The inverse-distance sum at O in triplet SeO from energy bounds alone

SeO has a bond of 1.65 Å, with z pointing from Se to O. Ĥ is the Coulomb Hamiltonian of 12 electrons (30 more are frozen) in 8 orbitals: 8σ² 9σ² 10σ² 4π⁴ 5π² of Hartree–Fock (ROHF) in cc-pVTZ, and the virtual combination closest to the STO-3G space. Its rounded integrals define a finite-basis problem, not the continuum one. Energies are in mEh, with totals counted from E(ROHF) = −2474.713 Eh. The spin-averaged Fock levels are 8σ −1317 (76% on O), 9σ −847 (73% on Se), 10σ −547 (58% on O), 4π −526 (69% on O), 5π −190 (71% on Se) and 11σ 340 (61% on Se). Percentages are uncertified weights of orbitals on atoms and, below, of vectors in excitations i → a of the ROHF determinant (only the largest are listed).

ψ is the lowest of 96 ³A₂ states (in C₂v), and A is the inverse-distance sum at O, Σ1/r over the active electrons, with r measured from the O nucleus (in a₀⁻¹). Operators are projected on these states. Enclose ⟨A⟩ in ψ from the concavity of the lowest energy of Ĥ + λA, using a sharp floor under the second level and these trial states, found anew at each λ in fixed orbitals: Ritz vectors in the Hartree–Fock determinant's Krylov spaces. Bounds are rounded outwards. Widths are taken from the printed bounds; other table entries, intermediate steps and diagnostics use unrounded values.

As exceptions, the worked example's bounds on ⟨A⟩, its δ, each λ* and ratios quoted in the text come from the printed numbers. The Ritz bound U is rounded up, and Temple's L down.

Shell by shell, ROHF gives 2×1.100 (8σ) + 2×0.502 (9σ) + 2×0.750 (10σ) + 4×0.817 (4π) + 2×0.491 (5π) ≈ 8.95. A's spectrum lies between A₋ = 6.62 and A₊ = 10.44. With ψ as a trial state, the lowest ³A₂ level of Ĥ + λ(A − 8.95) obeys E₀(λ) ≤ E₀(0) + λ(⟨A⟩ − 8.95). So ⟨A⟩ is enclosed by a Ritz bound U ≥ E₀(0) and Temple's L = E − σ²/(β − E) ≤ E₀(±λ), where E and σ are a trial state's mean energy and spread. β is the second level (at λ = 0, 96% 4π → 5π) rounded down, and is proved by an untimed Cholesky factorization after lifting the lowest state. λ is in mEh per a₀⁻¹.

Krylov 4 (4 functions) has U = −63.2. At λ = 200, L = −95.57 − 67.972²/(30 + 95.57) ≈ −132.4, so ⟨A⟩ ≥ 8.95 + (−132.4 + 63.2)/200 ≈ 8.60. At λ = −100, L = −63.67 − 32.888²/(86 + 63.67) ≈ −70.9, so ⟨A⟩ ≤ 8.95 + (−63.2 + 70.9)/100 ≈ 9.03.
λ | E | σ | β | L | ⟨A⟩
−500 | −163.0 | 85.6 | 70 | −194.5 | ≤ 9.22
−200 | −74.2 | 35.6 | 91 | −82.0 | ≤ 9.05
−100 | −63.7 | 32.9 | 86 | −70.9 | ≤ 9.03
−50 | −62.2 | 35.9 | 81 | −71.2 | ≤ 9.11
−20 | −62.5 | 38.9 | 77 | −73.4 | ≤ 9.46
0 | −63.3 | 41.4 | 74 | −75.8 | –
50 | −67.1 | 48.7 | 66 | −84.9 | ≥ 8.51
100 | −73.7 | 56.3 | 55 | −98.4 | ≥ 8.59
200 | −95.6 | 68.0 | 30 | −132.4 | ≥ 8.60
500 | −222.2 | 113 | −88 | −317.2 | ≥ 8.44

Summed over excited states, the uncertified curvature −E₀″(0) is χ = 2×0.198²/217 (79% 4π → 5π) + 2×0.347²/655 (57% 10σ → 11σ) + 2×0.201²/678 (46% 10σ 4π → 5π 11σ) + 2×0.232²/1185 (53% 8σ → 11σ) + … ≈ 0.00114. If the uncertainty δ = U − L(0) = 12.6 and χ stayed constant, ±λ would give a width of 2δ/λ + χλ, which is least, 0.34, at λ* = √(25.2/0.00114) ≈ 150. Of the actual 0.43, rounding aside, about 51% comes from the errors of L, 40% from curvature and the rest from the error of U. Upper bounds E cannot replace L: doing so at λ = ±20 would claim [8.8901, 8.9119], and miss the true 8.8826.

For each trial space, trying round λ in a range set by λ*, the excitation gap and A's spread, and with the width in units of 0.0720, the distance from ROHF's 8.9546 to the uncertified true 8.8826:
trial | dimension | ms each | δ | λ* | best λ tried | lower | upper | width
ROHF | 1 | <0.1 | 1100 | 1400 | 100, −200 | A₋ | A₊ | 53
Krylov 2 | 2 | 0.2 | 120 | 460 | ±200 | 7.9 | 9.8 | 26
Krylov 4 | 4 | 0.4 | 13 | 150 | 200, −100 | 8.60 | 9.03 | 6.0
Krylov 6 | 6 | 0.6 | 4.0 | 84 | ±100 | 8.76 | 8.96 | 2.8
Krylov 8 | 8 | 0.8 | 0.44 | 28 | ±20 | 8.850 | 8.917 | 0.93
Krylov 12 | 12 | 1 | 0.0012 | 1.5 | ±2 | 8.8808 | 8.8844 | 0.050

From Krylov 4 to Krylov 12, δ shrinks 11000-fold and the width 120-fold. The ROHF value, 8.95456, is first excluded by Krylov 8, and Krylov 12 proves that correlation in this space lowers ⟨A⟩ by 0.0701 to 0.0738 a₀⁻¹. Of the uncertified shift, −0.0720, changes of occupation (chiefly 8σ −0.005, 10σ −0.042, 4π −0.086, 5π +0.085 and 11σ +0.051) supply −0.0285. The other −0.0435 is off-diagonal, A_pq times the density matrix, with its largest terms from 4π–5π (4×0.344×(−0.0642) ≈ −0.088) and 10σ–11σ (2×0.334×0.0590 ≈ 0.039).

Varying Se–O, with new orbitals but λ kept near its best value above, Krylov 12 gives:
Se–O | ROHF value | β − U | δ | λ | lower | upper
1.40 Å | 9.312 | 245 | 8.7×10⁻⁵ | ±1 | 9.2610 | 9.2624
1.65 Å | 8.955 | 140 | 0.0012 | ±2 | 8.8808 | 8.8844
1.90 Å | 8.721 | 81 | 0.014 | ±5 | 8.594 | 8.607
2.20 Å | 8.492 | 35 | 0.74 | ±10 | 8.27 | 8.44
2.60 Å | 8.224 | 6 | 40 | ±10 | 4.4 | 12.9

So ⟨A⟩ falls at each step up to 2.20 Å.